The transverse-field Ising model on a triangular prism with all its sides capped, at Γ = 1.5

With Pauli matrices on 9 sites, H = C − Γ Σ Xᵢ and C = Σ J ZᵢZⱼ over 21 bonds:
J = 1 on 1–2, 1–3, 1–7, 1–9, 2–3, 2–7, 2–8, 3–8, 3–9, 4–5, 4–6, 4–7, 4–9, 5–6, 5–7, 5–8, 6–8, 6–9
J = −1 on 1–4, 2–5, 3–6
Bound the lowest energy E₀.

Bounds are rounded outwards (lower ones down, upper ones up), and the values g(b) are rounded down before they are summed. Errors come from the printed bounds.

C is least, −9, in 26 configurations, such as {3,6,7} down, which frustrates 1–2, 1–9, 2–8, 4–5, 4–9, 5–8. So −9 − 9×1.5 = −22.5 ≤ E₀ ≤ −13.5, the energy with every X = 1. Give each site half of its bonds' energy, of size at most ½Σ|J|. Xᵢ anticommutes with that, so E₀ ≥ −3×√(1.5² + 2²) − 6×√(1.5² + 2.5²) ≥ −24.993. That ignores frustration. Sharing out only 0.3C, and bounding the rest by C's minimum, E₀ ≥ −0.7×9 − 3×√(1.5² + 0.6²) − 6×√(1.5² + 0.75²) ≥ −21.209.

No off-diagonal element is positive, so E₀ ≥ min Hψ/ψ over configurations, for any ψ > 0 (Barta). Take ψ = r^(C/2) with r = 0.77. If flipping site i raises C by 2bᵢ, then Hψ/ψ = Σ g(bᵢ) with g(b) = −b/2 − 1.5×0.77ᵇ, which is at least −2.907 at b = 5, −2.528 at 4, −2.185 at 3, −1.89 at 2, −1.655 at 1, −1.5 at 0, −1.449 at −1, −1.53 at −2, −1.786 at −3, −2.268 at −4, −3.042 at −5. The worst configuration at each value of C:
C | configurations | down spins of the worst | Hψ/ψ
−9 | 26 | {3,6,7} | 2g(5) + g(4) + 4g(1) + 2g(0) ≥ −17.962
−7 | 36 | {1,3,6,7} | g(5) + 2g(3) + 2g(2) + g(1) + g(0) + 2g(−1) ≥ −17.11
−5 | 24 | {1,3,4,5} | 2g(3) + 2g(2) + 2g(1) + g(0) + 2g(−1) ≥ −15.858
−3 | 72 | {1,2,4} | g(5) + g(3) + g(2) + 2g(1) + g(0) + g(−1) + g(−2) + g(−3) ≥ −16.557
−1 | 102 | {1,4} | 2g(5) + 2g(0) + 4g(−1) + g(−4) ≥ −16.878
1 | 96 | {3,7} | g(4) + g(3) + 2g(1) + 2g(−1) + 2g(−2) + g(−5) ≥ −17.023
3 | 72 | {1,3,7} | g(3) + g(2) + g(1) + g(0) + 2g(−1) + g(−2) + g(−3) + g(−5) ≥ −16.486
5 | 24 | {1,7} | g(2) + 2g(1) + 2g(−1) + g(−2) + 2g(−3) + g(−4) ≥ −15.468
7 | 30 | {1,2} | 3g(1) + g(0) + 2g(−2) + g(−3) + 2g(−5) ≥ −17.395
9 | 28 | {1,2,3} | 3g(0) + 3g(−1) + 3g(−5) ≥ −17.973
15 | 2 | {} | 6g(−3) + 3g(−4) ≥ −17.52
So Barta's bound is E₀ ≥ −17.973.

The eigenvector certifies −16.73151 ≤ E₀ ≤ −16.73150. It has mean X ≈ 0.80, and weight ≈ 0.39 on the 26 minima of C. Optimized Barta and Rayleigh bounds, with sizes counted after symmetry, and errors from that upper end relative to the 3.2315 that it gains below −13.5:
  log ψ ∝ C (1 parameter): −17.961 (38%) and −16.657 (2.3%)
  a weight per bond (3 parameters): −17.377 (20%) and −16.688 (1.3%)
  + ZᵢZⱼ at distance 2 (6 parameters): −16.949 (6.7%) and −16.7279 (0.11%)
  + any function of each bᵢ (11 parameters): −16.784 (1.6%) and −16.7308 (0.022%)
Minimizing ⟨H⟩ subject only to ⟨O†O⟩ ≥ 0 needs no enumeration. It gives −17.284 (17%; 20 moments) with O spanned by 1 and single Paulis, −17.284 (17%; 48 moments) with bond ZZ too and −16.743 (0.36%; 306 moments, 0.5 s) with all bond strings.

The two simple lower bounds at other fields, each retuned, with wC shared out among the sites and the rest bounded by C's minimum:
Γ | w | anticommutation ≥ | r | Barta ≥ | E₀ ≤
0.25 | 0.05 | −11.04 | 0.54 | −10.09 | −9.68
1 | 0.2 | −17.14 | 0.714 | −14.49 | −13.37
3 | 0.6 | −33.42 | 0.86 | −29.79 | −28.70
10 | 1 | −92.45 | 0.9523 | −90.99 | −90.51